A particle in a floor plan of twelve rectangles

· · · A ·
· B C D ·
· E F G H
I J K L ·

The columns are 1, 4, 1, 1 and 2 wide, and the rows, from the top, 2, 2, 4 and 4 high. Bound the lowest eigenvalue λ of the continuum −∇² in the lettered region, with ψ = 0 on its walls. Is the five-point finite-difference eigenvalue a bound here?

Bounds are rounded outwards (lower ones down, upper ones up). Gaps and percentages come from the printed bounds.

Enlarging the region lowers λ, so the enclosing 9×12 box gives λ ≥ π²(1/81 + 1/144) ≥ 0.1903. Rounding it into a disc of the same area 74 also lowers it (Faber–Krahn), so λ ≥ 2.4048²π/74 ≥ 0.2455. Along a wall-to-wall chord of length ℓ, the kinetic energy is at least π²/ℓ² per unit probability. Summed over the axis-parallel chords through a point, 1/ℓ² is 1/144 + 1/64 = 13/576 in G; 1/100 + 1/64 = 41/1600 in E and F; 1/144 + 1/49 = 193/7056 in L; 1/100 + 1/49 = 149/4900 in J and K; 1/144 + 1/36 = 5/144 in D; 1/100 + 1/36 = 17/450 in B and C; and no less in A, H and I. So λ ≥ 13π²/576 ≥ 0.2227.

The inscribed 6×10 rectangle BCDEFGJKL gives λ ≤ 17π²/450 ≤ 0.3729. A better trial state mixes the normalized ground states of three rectangles, each extended by zero: u₁ on BCDEFGJKL (6×10, level 0.3729), u₂ on EFGH (8×4, level 0.7711) and u₃ on IJKL (7×4, level 0.8183). Where they overlap, (∫uᵢuⱼ, ∫∇uᵢ·∇uⱼ) is (0.657, 0.167) for u₁u₂; (0.439, 0.132) for u₁u₃. These are rounded to the safe side, and ψ = 10u₁ + 2u₂ + u₃ has ∫ψ² ≥ 140.06 and ∫|∇ψ|² ≤ 50.5127, so λ ≤ 0.3607.

Hersch's method gives each shared edge its own number p, and adds p∫ψ² over that edge to the energy on one side and −p∫ψ² on the other, which changes nothing in total. Each rectangle then separates into intervals with these Robin coefficients at their ends (∞ at walls), and λ is at least the lowest rectangle's level. The table gives each interval's two coefficients and its ground state, with rounded constants and coordinates measured within the rectangle, and adds up the exact levels, each rounded down.

rectangle | x ends: ground state | y ends: ground state | level ≥
A | (∞, ∞): sin(πx) | (−3.09, ∞): sinh(3.09(2−y)) | 9.869 − 9.548 = 0.321
B | (∞, 0.12): sin(0.457x) | (−0.43, ∞): sin(0.320(2−y)) | 0.208 + 0.102 = 0.310
C | (−0.12, 0.59): cos(0.587x + 0.20) | (−0.52, ∞): sinh(0.174(2−y)) | 0.344 − 0.031 = 0.313
D | (−0.59, ∞): sin(1.06(1−x)) | (−0.93, 3.09): sinh(0.903(2−y) + 0.30) | 1.133 − 0.816 = 0.317
E | (∞, 0.13): sin(0.461x) | (0.07, 0.43): cos(0.299y − 0.23) | 0.212 + 0.089 = 0.301
F | (−0.13, 0.36): cos(0.412x + 0.31) | (0.23, 0.52): cos(0.374y − 0.55) | 0.170 + 0.140 = 0.310
G | (−0.36, 0.69): sin(0.271(1−x) + 0.37) | (0.56, 0.93): sin(0.486(4−y) + 0.48) | 0.073 + 0.236 = 0.309
H | (−0.69, ∞): sinh(0.555(2−x)) | (∞, ∞): sin(πy/4) | −0.308 + 0.616 = 0.308
I | (∞, −1.1): sinh(0.553x) | (∞, ∞): sin(πy/4) | −0.307 + 0.616 = 0.309
J | (1.1, 0.25): sin(0.431x + 0.37) | (∞, −0.07): sin(0.342y) | 0.185 + 0.117 = 0.302
K | (−0.25, 0.79): cos(0.538x + 0.44) | (∞, −0.23): sin(0.121y) | 0.289 + 0.014 = 0.303
L | (−0.79, ∞): sin(0.777(1−x)) | (∞, −0.56): sinh(0.546y) | 0.604 − 0.299 = 0.305

Hence λ ≥ 0.301, set by E. Subdividing tightens this. Each row below uses the optimal p on its grid for the lower bound, and Rayleigh–Ritz with piecewise biquadratic functions for the upper one. Graded parts grow as 1:3:5:… from both ends.

parts per side | numbers p | functions | lower | upper | gap/upper | time
1 | 15 | 31 | 0.304 | 0.324 | 6.2% | 5 ms
2 equal | 78 | 157 | 0.308 | 0.321 | 4.0% | 10 ms
4 equal | 348 | 697 | 0.3132 | 0.3191 | 1.8% | 40 ms
8 equal | 1464 | 2929 | 0.3158 | 0.3186 | 0.88% | 0.1 s
8 graded | 1464 | 2929 | 0.3170 | 0.3183 | 0.41% | 0.1 s
16 graded | 6000 | 12001 | 0.31788 | 0.31824 | 0.11% | 0.5 s

The certificate's 0.301 closes 76% of the gap between Faber–Krahn's 0.2455 and the upper bound 0.31824.

On a box, the five-point Laplacian always underestimates λ. On this region it gives, in floating point:

spacing | inner points | eigenvalue | verdict
1/2 | 255 | 0.32157 | too high
1/3 | 604 | 0.32037 | too high
1/4 | 1101 | 0.31975 | too high
1/6 | 2539 | 0.31916 | too high
1/8 | 4569 | 0.31888 | too high
1/12 | 10405 | 0.31862 | too high

So it is not a lower bound here.